From DQ towards DQG, one inequality at a time: cis-hex-3-ene-1,5-diyne (C₆H₄), (6e, 6o)

The model geometry is planar C2v, with these bond lengths in Å: C1–C2, C5–C6 1.20; C2–C3, C4–C5 1.41; C3–C4 1.33; C1–H1, C6–H4 1.05; C3–H2, C4–H3 1.09. Angles: C2–C1–H1 180°, C1–C2–C3 180°, C4–C5–C6 180°, C5–C6–H4 180°, H2–C3–C4 121°, C2–C3–C4 124°. Dihedral: C2–C3–C4–C5 0°. H is the Coulomb Hamiltonian of 6 electrons in the 6 natural orbitals of a ¹A₁ CASSCF/cc-pVDZ solution, with 17 inner orbitals (9 a₁, 8 b₂) kept full. This finite model is defined by its integrals in double precision, and its lower bounds say nothing about the continuum.

Orbitals (C2v labels; main atomic weights):
1 (b₁): π(C–C); C2/C5 2p 43%, C3/C4 2p 29%
2 (a₂): π(C1–C2, C5–C6); C2/C5 2p 51%, C1/C6 2p 44%
3 (b₁): π(C3–C4); C3/C4 2p 66%, C1/C6 2p 28%
4 (a₂): π*(C3–C4); C3/C4 2p 61%, C1/C6 2p 30%
5 (b₁): π*(C1–C2, C5–C6); C2/C5 2p 51%, C1/C6 2p 45%
6 (a₂): π*(C–C); C2/C5 2p 41%, C3/C4 2p 34%

The determinant Φ with occupations |222000⟩ lies at −229.3976 hartree. E is H's lowest singlet eigenvalue, in millihartree (mEh) from there, and −E will be called the correlation energy. Starting from the DQ lower bound, how much does each short violated inequality of type G buy?

Energy bounds are rounded outwards (lower ones down, upper ones up). The gaps and percentages that follow come from the printed numbers.

⟨H⟩ is linear in the one- and two-electron density matrices (the moments), so its minimum under conditions that every state obeys is a lower bound, here certified in interval arithmetic. The minimizing moments are called the optimum. With annihilators a, occupations n = a†a and their total N, ⟨B†B⟩ ≥ 0 for any linear combination B of monomials aa (D), a†a† (Q) or a†a (G). The moments are spin-invariant, and obey the sum rules ⟨X(N − 6)⟩ = ⟨XS_z⟩ = 0 for X = 1 or a†a.

Full CI (92 ¹A₁ functions) gives a state Ψ with the leading weights |222000⟩ 0.898, |220200⟩ 0.029, |121101⟩ 0.013, |211110⟩ 0.012, |112011⟩ 0.0084, |112110⟩ 0.0063 and occupations 1.952, 1.942, 1.894, 0.114, 0.055, 0.042. Ψ proves E ≤ −75.35 and is numerically exact, so a lower bound's gap to that is its own slack. DQ gives E ≥ −301.5, a gap of 300% of the correlation energy, and DQG gives E ≥ −79.40 (5.4%, in 0.09 s). Each step below finds a few monomials that expose a violation in the last optimum, imposes the condition on all their combinations (a small block of its matrix), and minimizes again. Progress is given as a share of the way from DQ to DQG. Moments are uncertified, and those of the DQ optimum include the occupations 1.000, 1.000, 1.000, 1.000, 1.000, 1.000.

Step 1. The optimum violates G on orbitals 3 [π(C3–C4)] and 4 [π*(C3–C4)]. Take B₁ = a†₄↓a₃↓ and B₂ = a†₃↑a₄↑.
rounded mean of | Ψ | DQ
B₁†B₁ = n₃↓(1−n₄↓) = n₃↓ − n₃↓n₄↓ | 0.928 | −0.124
B₂†B₂ = (1−n₃↑)n₄↑ = n₄↑ − n₃↑n₄↑ | 0.038 | −0.124
B₁†B₂ = a†₃↓a₄↓a†₃↑a₄↑ = a†₃↑a†₃↓a₄↓a₄↑ | −0.168 | −0.872
The last column's −0.124 for B₁ is already impossible, and the cross term makes it worse. For B = B₁ + B₂, ⟨B†B⟩ = −0.124 − 0.124 − 2×0.872 = −1.992, against 0.630 in Ψ. Then E ≥ −301.2, up by 0.3, and 0.1% of the way.

Step 2. The optimum violates G on orbitals 2 [π(C1–C2, C5–C6)], 3 [π(C3–C4)], 4 [π*(C3–C4)] and 5 [π*(C1–C2, C5–C6)]. Take B₁ = a†₄↓a₃↓ and B₂ = a†₂↑a₅↑.
rounded mean of | Ψ | after step 1
B₁†B₁ = n₃↓(1−n₄↓) = n₃↓ − n₃↓n₄↓ | 0.928 | 0.137
B₂†B₂ = (1−n₂↑)n₅↑ = n₅↑ − n₂↑n₅↑ | 0.013 | −0.029
B₁†B₂ = a†₃↓a₄↓a†₂↑a₅↑ = −a†₂↑a†₃↓a₅↑a₄↓ | −0.035 | −0.498
The last column's −0.029 for B₂ is already impossible, and the cross term makes it worse. For B = B₁ + B₂, ⟨B†B⟩ = 0.137 − 0.029 − 2×0.498 = −0.888, against 0.871 in Ψ. Then E ≥ −301.0, up by 0.2, and 0.2% of the way.

Step 3. The optimum violates G on orbitals 1 [π(C–C)], 2 [π(C1–C2, C5–C6)], 5 [π*(C1–C2, C5–C6)] and 6 [π*(C–C)]. Take B₁ = a†₂↓a₅↓ and B₂ = a†₁↑a₆↑.
rounded mean of | Ψ | after step 2
B₁†B₁ = (1−n₂↓)n₅↓ = n₅↓ − n₂↓n₅↓ | 0.013 | 0.147
B₂†B₂ = (1−n₁↑)n₆↑ = n₆↑ − n₁↑n₆↑ | 0.007 | 0.146
B₁†B₂ = a†₅↓a₂↓a†₁↑a₆↑ = −a†₁↑a†₅↓a₆↑a₂↓ | −0.003 | −0.670
In the last column the cross term's size exceeds the Cauchy–Schwarz limit √(0.147×0.146) = 0.146. For B = B₁ + B₂, ⟨B†B⟩ = 0.147 + 0.146 − 2×0.670 = −1.047, against 0.014 in Ψ. Then E ≥ −300.6, up by 0.4, and 0.4% of the way.

Step 4. The optimum violates G on orbitals 1 [π(C–C)], 3 [π(C3–C4)] and 5 [π*(C1–C2, C5–C6)]. Take B₁ = a†₃↑a₅↑ and B₂ = a†₃↑a₁↑.
rounded mean of | Ψ | after step 3
B₁†B₁ = (1−n₃↑)n₅↑ = n₅↑ − n₃↑n₅↑ | 0.009 | 0.128
B₂†B₂ = n₁↑(1−n₃↑) = n₁↑ − n₁↑n₃↑ | 0.051 | −0.064
B₁†B₂ = (1 − n₃↑)a†₅↑a₁↑ | 0.000 | 0.458
The last column's −0.064 for B₂ is already impossible, and the cross term makes it worse. For B = B₁ − B₂, ⟨B†B⟩ = 0.128 − 0.064 − 2×0.458 = −0.852, against 0.060 in Ψ. Then E ≥ −295.8, up by 4.8, and 2.6% of the way.

Step 5. The optimum violates G on orbitals 5 [π*(C1–C2, C5–C6)] and 6 [π*(C–C)]. Take B₁ = a†₆↓a₅↓ and B₂ = a†₅↑a₆↑.
rounded mean of | Ψ | after step 4
B₁†B₁ = n₅↓(1−n₆↓) = n₅↓ − n₅↓n₆↓ | 0.027 | −0.036
B₂†B₂ = (1−n₅↑)n₆↑ = n₆↑ − n₅↑n₆↑ | 0.020 | −0.036
B₁†B₂ = a†₅↓a₆↓a†₅↑a₆↑ = a†₅↑a†₅↓a₆↓a₆↑ | 0.007 | −0.602
The last column's −0.036 for B₁ is already impossible, and the cross term makes it worse. For B = B₁ + B₂, ⟨B†B⟩ = −0.036 − 0.036 − 2×0.602 = −1.276, against 0.061 in Ψ. Then E ≥ −288.4, up by 7.4, and 5.9% of the way.

Step 6. The optimum violates G on orbitals 1 [π(C–C)] and 2 [π(C1–C2, C5–C6)]. Take B₁ = a†₂↓a₁↓ and B₂ = a†₁↑a₂↑.
rounded mean of | Ψ | after step 5
B₁†B₁ = n₁↓(1−n₂↓) = n₁↓ − n₁↓n₂↓ | 0.028 | 0.230
B₂†B₂ = (1−n₁↑)n₂↑ = n₂↑ − n₁↑n₂↑ | 0.023 | 0.230
B₁†B₂ = a†₁↓a₂↓a†₁↑a₂↑ = a†₁↑a†₁↓a₂↓a₂↑ | 0.009 | −0.483
In the last column the cross term's size exceeds the Cauchy–Schwarz limit √(0.230×0.230) = 0.230. For B = B₁ + B₂, ⟨B†B⟩ = 0.230 + 0.230 − 2×0.483 = −0.506, against 0.069 in Ψ. Then E ≥ −285.8, up by 2.6, and 7.1% of the way.

Step 7. The optimum violates G on orbitals 1 [π(C–C)], 2 [π(C1–C2, C5–C6)], 3 [π(C3–C4)], 4 [π*(C3–C4)], 5 [π*(C1–C2, C5–C6)] and 6 [π*(C–C)]. Take B₁ = a†₃↓a₄↓, B₂ = a†₁↑a₂↑ and B₃ = a†₆↓a₅↓.
rounded mean of | Ψ | after step 6
B₁†B₁ = (1−n₃↓)n₄↓ = n₄↓ − n₃↓n₄↓ | 0.038 | 0.283
B₂†B₂ = (1−n₁↑)n₂↑ = n₂↑ − n₁↑n₂↑ | 0.023 | 0.256
B₃†B₃ = n₅↓(1−n₆↓) = n₅↓ − n₅↓n₆↓ | 0.027 | 0.187
B₁†B₂ = a†₄↓a₃↓a†₁↑a₂↑ = a†₁↑a†₄↓a₃↓a₂↑ | 0.000 | 0.320
B₁†B₃ = a†₄↓a₃↓a†₆↓a₅↓ = a†₄↓a†₆↓a₅↓a₃↓ | 0.000 | 0.307
B₂†B₃ = a†₂↑a₁↑a†₆↓a₅↓ = a†₂↑a†₆↓a₅↓a₁↑ | −0.010 | −0.286
For B = B₁ − B₂ − B₃, the last column gives ⟨B†B⟩ = 0.283 + 0.256 + 0.187 − 2×0.320 − 2×0.307 − 2×0.286 = −1.100, against 0.068 in Ψ. Then E ≥ −283.3, up by 2.5, and 8.2% of the way.

Step 8. The optimum violates G on orbitals 1 [π(C–C)] and 6 [π*(C–C)]. Take B₁ = a†₆↓a₁↓ and B₂ = a†₁↑a₆↑.
rounded mean of | Ψ | after step 7
B₁†B₁ = n₁↓(1−n₆↓) = n₁↓ − n₁↓n₆↓ | 0.962 | 0.059
B₂†B₂ = (1−n₁↑)n₆↑ = n₆↑ − n₁↑n₆↑ | 0.007 | 0.059
B₁†B₂ = a†₁↓a₆↓a†₁↑a₆↑ = a†₁↑a†₁↓a₆↓a₆↑ | −0.042 | −0.523
In the last column the cross term's size exceeds the Cauchy–Schwarz limit √(0.059×0.059) = 0.059. For B = B₁ + B₂, ⟨B†B⟩ = 0.059 + 0.059 − 2×0.523 = −0.928, against 0.885 in Ψ. Then E ≥ −274.4, up by 8.9, and 12% of the way.

Step 9. The optimum violates G on orbitals 1 [π(C–C)] and 3 [π(C3–C4)]. Take B₁ = a†₁↑a₃↑ and B₂ = a†₃↓a₁↓.
rounded mean of | Ψ | after step 8
B₁†B₁ = (1−n₁↑)n₃↑ = n₃↑ − n₁↑n₃↑ | 0.022 | 0.156
B₂†B₂ = n₁↓(1−n₃↓) = n₁↓ − n₁↓n₃↓ | 0.051 | 0.155
B₁†B₂ = a†₃↑a₁↑a†₃↓a₁↓ = a†₃↑a†₃↓a₁↓a₁↑ | 0.011 | −0.467
In the last column the cross term's size exceeds the Cauchy–Schwarz limit √(0.156×0.155) = 0.155. For B = B₁ + B₂, ⟨B†B⟩ = 0.156 + 0.155 − 2×0.467 = −0.623, against 0.095 in Ψ. Then E ≥ −270.9, up by 3.5, and 14% of the way.

Step 10. The optimum violates G on orbitals 3 [π(C3–C4)] and 6 [π*(C–C)]. Take B₁ = a†₆↑a₃↓ and B₂ = a†₃↑a₆↓.
rounded mean of | Ψ | after step 9
B₁†B₁ = n₃↓(1−n₆↑) = n₃↓ − n₃↓n₆↑ | 0.932 | 0.049
B₂†B₂ = (1−n₃↑)n₆↓ = n₆↓ − n₃↑n₆↓ | 0.006 | 0.035
B₁†B₂ = a†₃↓a₆↑a†₃↑a₆↓ = −a†₃↑a†₃↓a₆↓a₆↑ | 0.037 | −0.272
In the last column the cross term's size exceeds the Cauchy–Schwarz limit √(0.049×0.035) = 0.041. For B = B₁ + B₂, ⟨B†B⟩ = 0.049 + 0.035 − 2×0.272 = −0.460, against 1.012 in Ψ. Then E ≥ −268.9, up by 2.0, and 15% of the way.

Some later steps, taken in the same way:
step | type | the block's lowest eigenvalue | E ≥ | of the way | gap over −E
15 | G | −0.30 | −234.2 | 30% | 211%
20 | G | −0.16 | −223.4 | 35% | 196%
30 | G | −0.10 | −198.2 | 47% | 163%
40 | G | −0.045 | −185.7 | 52% | 146%

At step 10, withdrawing the block of step 1, 2, 3, 4, 5, 6, 7, 8, 9 or 10 would cost under 0.1, 4.5, 4.6, 8.3, 0.5, 2.4, 16.8, 7.6, 5.5 or 2.0 mEh. After step 40, the whole matrix still has an eigenvalue of −1.4 in G.